Bounds on the magnetization curve of the spin-1/2 Heisenberg antiferromagnet on a modulated pyrochlore lattice, J = (1/4, 1/4, 1, 1/3)

Spins 1/2 sit on an infinite pyrochlore lattice with a periodic pattern of couplings. Its 3D cell has eight sites (A1 to A8), and A6(0,0,1) is A6 shifted by (0,0,1) cells. Each cell's 24 bonds form four symmetry classes:
class 1, J₁ = 1/4: A1–A2, A3–A4, A5–A6(0,0,1), A7–A8 (making dimers)
class 2, J₂ = 1/4: A1–A4, A1–A4(1,0,0), A2–A7, A2–A7(0,1,0), A3–A5, A3–A5(0,1,0), A6–A8, A6–A8(−1,0,0) (making chains)
class 3, J₃ = 1: A1–A5, A2–A6, A3–A8(−1,1,1), A4–A7(−1,1,0) (making dimers)
class 4, J₄ = 1/3: A1–A3, A1–A7(0,1,0), A2–A4(1,0,0), A2–A8, A3–A6(0,1,1), A4–A5, A5–A8(−1,0,1), A6–A7 (making chains)
H = Σ J Sᵢ·Sⱼ − h Σ Sᶻᵢ counts each bond once, with ħ = 1. Bound the ground-state energy per site e at every h ≥ 0, and the field h* at which all spins become polarized.

Decimal bounds are rounded outwards (lower ones down, upper ones up). Gaps come from the rounded bounds.

Let c₁, c₂, c₃, c₄ be the mean of ⟨S·S⟩ over each class, and m that of ⟨Sᶻ⟩. Then e = (1/8)c₁ + (1/4)c₂ + (1/2)c₃ + (1/3)c₄ − hm. A piece with total spin T has Tᶻ ≤ T, so any rising line under its levels, plotted against T, is an operator inequality in Tᶻ. Averaged over the piece's symmetry copies, it holds for these means in any state. S₁, S₂, … are a piece's spins as listed, and a sum of spins shares its letter with its quantum number.

The bond A1–A2 has levels −3/4, 1/4 at T = 0, 1, so c₁ ≥ max[−3/4, 2m − 3/4].
The bond A1–A4 likewise gives c₂ ≥ max[−3/4, 2m − 3/4].
The bond A1–A5 likewise gives c₃ ≥ max[−3/4, 2m − 3/4].
The bond A1–A3 likewise gives c₄ ≥ max[−3/4, 2m − 3/4].
(a) On the tetrahedron {A1, A3, A4, A5}, T = S₁+S₂+S₃+S₄ gives S₁·S₂ + S₁·S₃ + S₁·S₄ + S₂·S₃ + S₂·S₄ + S₃·S₄ = (1/2)T(T+1) − 3/2. Its lowest level for each T is −3/2, −1/2, 3/2 at T = 0, 1, 2, and Tᶻ averages to 4m. So
  c₁ + 2c₂ + c₃ + 2c₄ ≥ max[−3/2, 4m − 3/2, 8m − 5/2].
(b) On the three-arm star {A1, A3, A5, A7(0,1,0)}, K = S₂+S₃+S₄ and T = S₁+K give S₁·K = (1/2)T(T+1) − (1/2)K(K+1) − 3/8. Its lowest level for each T is −3/4, −5/4, 3/4 at T = 0, 1, 2, and Tᶻ averages to 4m. So
  c₃ + 2c₄ ≥ max[−5/4, 8m − 13/4].

Minimizing e under these, with c₁ ≤ 1/4, c₂ ≤ 1/4, c₃ ≤ 1/4, c₄ ≤ 1/4 and |m| ≤ 1/2, gives a broken line:
h | optimal c₁, c₂, c₃, c₄ | optimal m | e ≥
0 to 7/6 | 1/4, −1/4, −3/4, −1/4 | 0 | −47/96
7/6 to 17/12 | 1/4, 1/12, −5/12, −5/12 | 1/6 | −85/288 − (1/6)h
17/12 to 23/12 | 1/4, 0, −1/4, −1/4 | 1/4 | −17/96 − (1/4)h
above 23/12 | 1/4, 1/4, 1/4, 1/4 | 1/2 | 29/96 − (1/2)h
As e is concave in h, and its slope is at least −1/2, only the corners need proof, each by a positive combination of the inequalities:
  h = 0: e = (1/3)c₃ + (1/8)(c₁ + 2c₂ + c₃ + 2c₄) + (1/24)(c₃ + 2c₄) ≥ −1/4 − 3/16 − 5/96 = −47/96
  h = 7/6: e = (1/3)(c₃ − 2m) + (1/8)(c₁ + 2c₂ + c₃ + 2c₄ − 4m) + (1/24)(c₃ + 2c₄) ≥ −1/4 − 3/16 − 5/96 = −47/96
  h = 17/12: e = (3/8)(c₃ − 2m) + (1/12)(c₄ − 2m) + (1/8)(c₁ + 2c₂ + c₃ + 2c₄ − 4m) ≥ −9/32 − 1/16 − 3/16 = −17/32
  h = 23/12: e = (3/8)(c₃ − 2m) + (1/12)(c₄ − 2m) + (1/8)(c₁ + 2c₂ + c₃ + 2c₄ − 8m) ≥ −9/32 − 1/16 − 5/16 = −21/32

Trial states give upper bounds. In the cone state the spins have azimuth 0° at A1, 180° at A2, 180° at A3, 0° at A4, 180° at A5, 0° at A6, 180° at A7, 0° at A8 in every cell, and one polar angle θ. So e ≤ −(17/96) sin²θ + (29/96) cos²θ − (1/2)h cos θ, which is least at cos θ = (12/23)h, up to 1.
State 1 has each class-3 bond at its lowest level with T = Tᶻ = 0: c₁ = 0, c₂ = 0, c₃ = −3/4, c₄ = 0 and m = 0, so e ≤ −3/8.
State 2 has all spins up: c₁ = 1/4, c₂ = 1/4, c₃ = 1/4, c₄ = 1/4 and m = 1/2, so e ≤ 29/96 − (1/2)h.

The pieces are added one at a time below. Gaps are relative to 0.375, the size of the trial energy at h = 0. The last column is what the inequalities allow once e is at most the trial energy, before that is rounded.
h | e ≥ from bonds | with (a) | with (b) | e ≤ | gap | m over its saturated value
0 | −0.907 | −0.532 | −0.490 | −0.375 (state 1) | 31% | ≤ 0.20
0.5 | −0.907 | −0.532 | −0.490 | −0.375 (state 1) | 31% | ≤ 0.35
1 | −0.907 | −0.532 | −0.490 | −0.375 (state 1) | 31% | ≤ 0.62
1.5 | −0.907 | −0.553 | −0.553 | −0.470 (cone) | 22% | ≤ 0.90

Above h = 23/12 the lower bound equals the polarized state's energy, so h* ≤ 23/12 < 1.917. The cone is lower than that state up to h = 23/12. So h* = 23/12 exactly.